Building a superpotential for a spiked oscillator, one function at a time

In the continuum in three dimensions, H = −∇² + V(r) (ħ = 1, mass ½), with V(r) = r² + 10/r⁴. Bound the lowest level E with ℓ = 0 and with ℓ = 1 by factorizing H. Errors are relative to the kinetic energy.

Bounds are rounded outwards (lower ones down, upper ones up). Errors come from the printed numbers, unless stated otherwise.

For ℓ = 0 and any φ(r), let A = d/dr − 1/r + φ. On reduced radial functions H = A†A + L, where L = V + φ′ + 2φ/r − φ², so E ≥ inf L (Barta), as A†A ≥ 0. If the solution of Au = 0 has a finite norm and energy, it gives the upper bound ⟨L⟩. Maximizing inf L is a convex problem. Of 34 candidate terms, each step adds the one that does best and can be rounded and proved in interval arithmetic, with near ties going to the shorter formula. A few of the others, picked by rank, are compared with it, using unrounded and uncertified optima. The tables give each step's bounds, L at a few radii, and the time to round and prove the lower bound. Errors are measured from the middle of the node count's interval.

1. Alone, r leaves an error of 134%. Using r/√(25 + r²) instead would make it about the same, and using r/(25 + r²) instead would make it about the same. With φ = 0.5r, L = 10/r⁴ + 1.5 + 0.75r² ≥ 4.86, tightest at r ≈ 1.7.
2. Adding r e^(−2r) removes 89% of the error. That gain would be 99% as large with e^(−r), 72% with 1/(0.5 + r) and 17% with √r. With φ = 0.76r − 17.7r e^(−2r), L = 10/r⁴ + 2.28 + 0.4224r² − 53.1e^(−2r) + 35.4r e^(−2r) + 26.904r²e^(−2r) − 313.29r²e^(−4r) ≥ 6.41, tightest at r ≈ 1.3 and 2.3.
3. Adding 1/r² removes 62% of the error. That gain would be 61% as large with r e^(−4r²), 5.5% with 1/√r and 3.0% with √r. With φ = 0.82r − 5r e^(−2r) − 2.62/r², L = 3.1356/r⁴ + 4.2968/r + 2.46 + 0.3276r² − 26.2e^(−2r)/r − 15e^(−2r) + 10r e^(−2r) + 8.2r²e^(−2r) − 25r²e^(−4r) ≥ 6.531, tightest at r ≈ 2.1.
4. Adding 1/(2 + r) removes 99% of the error. That gain would be about as large with r/(4 + r²). With φ = 0.9964r + 0.61r e^(−2r) − 3.06/r² − 1.71205/(2 + r), φ′ = 0.9964 + 0.61(1 − 2r)e^(−2r) + 6.12/r³ + 1.71205/(2 + r)² and L ≥ 6.60608, tightest at r ≈ 1.1, 1.9 and 2.9.
5. Adding r e^(−4r²) removes 68% of the error. That gain would be 79% as large with e^(−2r). With φ = 0.996r + 0.573r e^(−2r) − 3.0553/r² − 1.70877/(2 + r) − 0.178r e^(−4r²), φ′ = 0.996 + 0.573(1 − 2r)e^(−2r) + 6.1106/r³ + 1.70877/(2 + r)² + 0.178(8r² − 1)e^(−4r²) and L ≥ 6.60645, tightest at r ≈ 0.97, 1.5 and 2.6.

A validated node count gives 6.60662251 < E < 6.60662252, with a kinetic energy near 1.30.
step | lower | error | upper | error | L(0.9) | L(1.5) | L(1.9) | L(2.4) | L(3) | time
1 | 4.86 | 134% | ∞ | – | 17.35 | 5.16 | 4.97 | 6.12 | 8.37 | 7 ms
2 | 6.41 | 15% | ∞ | – | 11.02 | 6.47 | 6.50 | 6.43 | 6.92 | 30 ms
3 | 6.531 | 5.8% | 6.6106 | 0.31% | 7.020 | 6.591 | 6.543 | 6.595 | 7.076 | 50 ms
4 | 6.60608 | 0.042% | 6.6066243 | 0.00014% | 6.6248 | 6.60658 | 6.60609 | 6.60630 | 6.60610 | 0.1 s
5 | 6.60645 | 0.013% | 6.60662304 | 0.000040% | 6.60740 | 6.60646 | 6.60646 | 6.60648 | 6.60685 | 0.2 s

Refitting without one term multiplies the final unrounded error by 2000 (r), 20 (r e^(−2r)), 720 (1/r²), 350 (1/(2 + r)) and 3.3 (r e^(−4r²)). At step 4 the dual optimum (uncertified), the lowest-energy distribution that these terms can't rule out, puts probabilities 0.1275, 0.7377 and 0.1348 at r ≈ 1.143, 1.897 and 2.920. Its ⟨r⟩ ≈ 1.94 and ⟨V⟩ ≈ 5.31 compare with the true 1.94 and 5.30.

For ℓ = 1, L = V + φ′ + 4φ/r − φ².

1. Alone, r leaves an error of 61%. Using r/√(25 + r²) instead would make it 1.1 times as large, and using r/(25 + r²) instead would make it 1.2 times as large. With φ = 0.7r, L = 10/r⁴ + 3.5 + 0.51r² ≥ 6.09, tightest at r ≈ 1.8. Here u = r² exp(−0.35r²).
2. Adding 1/r² removes 97% of the error. That gain would be 91% as large with r e^(−2r). With φ = 0.93r − 2.685/r², L = 2.790775/r⁴ − 5.37/r³ + 4.9941/r + 4.65 + 0.1351r² ≥ 7.187, tightest at r ≈ 2.1. Here u = r² exp(−2.685/r − 0.465r²).
3. Adding r e^(−0.5r) removes 85% of the error. That gain would be 97% as large with r/(4 + r²). With φ = 0.985r − 2.585/r² − 0.1788r e^(−0.5r), L = 3.317775/r⁴ − 5.17/r³ + 5.09245/r + 4.925 + 0.029775r² − 0.924396e^(−0.5r)/r − 0.894e^(−0.5r) + 0.0894r e^(−0.5r) + 0.352236r²e^(−0.5r) − 0.03196944r²e^(−r) ≥ 7.218, tightest at r ≈ 1.4 and 2.3.

A validated node count gives 7.223520 < E < 7.223521, with a kinetic energy near 1.86.
step | lower | error | upper | error | L(1) | L(1.5) | L(2) | L(2.5) | L(3) | time
1 | 6.09 | 61% | 11.86 | 249% | 14.01 | 6.62 | 6.17 | 6.94 | 8.21 | 10 ms
2 | 7.187 | 2.0% | 7.22390 | 0.020% | 7.200 | 7.244 | 7.191 | 7.220 | 7.366 | 30 ms
3 | 7.218 | 0.30% | 7.22363 | 0.0059% | 7.348 | 7.2187 | 7.2193 | 7.2184 | 7.2246 | 60 ms

At step 3 the dual optimum (uncertified), the lowest-energy distribution that these terms can't rule out, puts probabilities 0.3657 and 0.6343 at r ≈ 1.397 and 2.343. Its ⟨r⟩ ≈ 2.00 and ⟨V⟩ ≈ 5.37 compare with the true 2.00 and 5.36.

These factorizations alone put the excitation energy between 0.6113 and 0.6172.